Ground-space overlaps and the gap of a 4-state chain with a matrix-product ground state

On an infinite chain with the states |0⟩, |1⟩, |2⟩, |3⟩, Ω has amplitudes ⋯A(s₁)A(s₂)⋯, where
A(0) = [[1,0], [−1,1]]
A(1) = [[3,1], [1,0]]
A(2) = [[1,1], [1,2]]
A(3) = [[1,0], [1,−1]]
In H = Σhᵢ, each h projects 2 adjacent sites on the kernel of their density matrix in Ω. Bound the bulk gap Δ.

All bounds are rounded outwards (lower ones down, upper ones up). Percentages come from the printed bounds.

The entries of A(s₁)A(s₂) give the 2-site states that occur in Ω:
(1,1): |00⟩ + 3|01⟩ + |02⟩ + |03⟩ + 2|10⟩ + 10|11⟩ + 4|12⟩ + 4|13⟩ + 4|21⟩ + 2|22⟩ + 2|23⟩ + |30⟩ + 3|31⟩ + |32⟩ + |33⟩
(1,2): |01⟩ + |02⟩ + |10⟩ + 3|11⟩ + 5|12⟩ − |13⟩ + |20⟩ + |21⟩ + 3|22⟩ − |23⟩ + |31⟩ + |32⟩
(2,1): −2|00⟩ − 2|01⟩ + |10⟩ + 3|11⟩ + |12⟩ + |13⟩ − |20⟩ + 5|21⟩ + 3|22⟩ + 3|23⟩ + 2|30⟩ + 2|31⟩
(2,2): |00⟩ − |01⟩ + |02⟩ − |03⟩ + |11⟩ + |12⟩ + 2|20⟩ + |21⟩ + 5|22⟩ − 2|23⟩ − |30⟩ + |31⟩ − |32⟩ + |33⟩
They span 4 of 16 dimensions. Products of length 1 span all 2×2 matrices and 2 sites have exactly 4 zero-energy states. So on any longer stretch those differ only by their end indices, and Ω is the infinite chain's only one.

Lower bounds. Let εₘ be the least nonzero level of m consecutive terms with open ends. Terms more than 1 apart commute, so their products are ≥ 0, and ‖h‖ ≤ 1. Squaring the block and adding its translates, as Knabe did, then gives Δ ≥ (mεₘ − 1)/(m − 1), which no length below makes positive. A semidefinite program also finds a γ for which H² − γH splits into positive m-term pieces and positive distant products, so Δ ≥ γ.
m | largest matrix | εₘ ≥ | unknowns in the program | γ | seconds
2 | 64 | 0.1047 | 78 | 0.00847 | 0.06
3 | 256 | 0.0884 | 1830 | 0.177 | 4
4 | 1024 | 0.0883 | – | not run | 1

The transfer map E(X) = ΣA(s)XA(s)ᵀ is [[12,4,4,2], [4,2,2,2], [4,2,2,2], [4,0,0,6]] on X₁₁,X₁₂,X₂₁,X₂₂. From x(x − 2)(x − 4)(x − 16) = 0 its top eigenvalue is λ = 16, with left eigenvector L = [[3,1], [1,1]] and right R = [[5,2], [2,2]]. The next in modulus is 4, so the correlation length is 0.721.

Inner products of n-site ground states are entries of Eⁿ:
E²: [[184,64,64,52], [72,24,24,28], [72,24,24,28], [72,16,16,44]]
E³: [[2928,992,992,936], [1168,384,384,408], [1168,384,384,408], [1168,352,352,472]]
E⁴: [[46816,15680,15680,15440], [18720,6208,6208,6320], [18720,6208,6208,6320], [18720,6080,6080,6576]]
They fix δ = ‖G_XY G_YZ − G_XYZ‖, where G projects on the zero-energy states of adjacent stretches X, Y, Z. Following Fannes, Nachtergaele and Werner, cover the chain by blocks XY of m terms, s = |X| = |Z| sites apart. Each is at least εₘ(1 − G), and those projectors add up to an operator with gap at least 1 − 2δ. Averaging over the s placements gives Δ ≥ (s/m)εₘ(1 − 2δ):
2+1+2 sites: δ ≤ 0.801, no bound
2+2+2 sites: δ ≤ 0.277, Δ ≥ (2/3)·0.0884·0.446 ≥ 0.0262
3+2+3 sites: δ ≤ 0.199, Δ ≥ (3/4)·0.0883·0.602 ≥ 0.0398
Nachtergaele's martingale method instead sorts an excitation by the leftmost site Z at which it leaves the ground space. If YZ has n sites and m terms, X is infinite and δ√n < 1, then Δ ≥ εₘ(1 − δ√n)²/m:
∞+2+1 sites: δ ≤ 0.349, δ√3 ≤ 0.605, Δ ≥ 0.1047·0.395²/2 ≥ 0.00816
∞+3+1 sites: δ ≤ 0.109, δ√4 ≤ 0.218, Δ ≥ 0.0884·0.782²/3 ≥ 0.0180
∞+4+1 sites: δ ≤ 0.0297, δ√5 ≤ 0.067, Δ ≥ 0.0883·0.933²/4 ≥ 0.0192

One site has density matrix [[3,11,6,3], [11,54,31,17], [6,31,21,9], [3,17,9,6]]/84. A single mode Σₓe^(ikx)(Oₓ − ⟨O⟩)Ω is orthogonal to Ω, so Δ is at most its energy f/S, where f and S are the Fourier sums over all x of ⟨O₀†HOₓ⟩ and of the connected Cₓ = ⟨O₀†Oₓ⟩. Cₓ and S come from unrounded values. The 9 best distinct bounds from the |s⟩⟨t|, with k the best multiple of π/2 or π/3 for each O:
O | ⟨O⟩ | C₀, C₁, C₂ | f | k | S | Δ ≤
|0⟩⟨3| | 1/28 | 55/784, 85/37632, 0.000282 | 0.1117 − (19/17472) cos k | 0 | 0.07542 | 1.47
|1⟩⟨0| | 11/84 | 131/7056, 0.00164, −0.000105 | 0.0244 + (5/104832) cos k | 0 | 0.0216 | 1.14
|1⟩⟨1| | 9/14 | 45/196, 0.0259, 0.00659 | 0.319 + 0.00774 cos k | 0 | 0.299 | 1.10
|1⟩⟨2| | 31/84 | 803/7056, −0.0147, 0.00120 | 0.143 − 0.0215 cos k | π | 0.146 | 1.13
|1⟩⟨3| | 17/84 | 215/7056, 0.00573, 0.00134 | 0.04162 + 0.003335 cos k | 0 | 0.04574 | 0.983
|2⟩⟨0| | 1/14 | 3/98, −73/37632, −0.000801 | 0.02739 + (1/2730) cos k | π | 0.03327 | 0.813
|2⟩⟨1| | 31/84 | 0.507, −0.0147, 0.00120 | 0.409 − 0.00752 cos k | π | 0.539 | 0.773
|2⟩⟨2| | 1/4 | 3/16, 67/1792, 99/14336 | 0.1353 + 0.02203 cos k | 0 | 47/168 | 0.563
|2⟩⟨3| | 3/28 | 47/784, −53/12544, 0.000588 | 0.0554 − 0.00893 cos k | 0 | 0.0532 | 0.874
Optimizing a plane wave of one tensor that replaces the A's on 1, 2, 3, 4 sites (12, 48, 192, 768 parameters, 3 s) gives Δ ≤ 0.255, 0.250, 0.249, 0.249 at k = 0.

So 0.177 ≤ Δ ≤ 0.249, a width of 29% of the upper bound. Overlapping blocks reach 16% of the upper bound, and the martingale method 7.7%.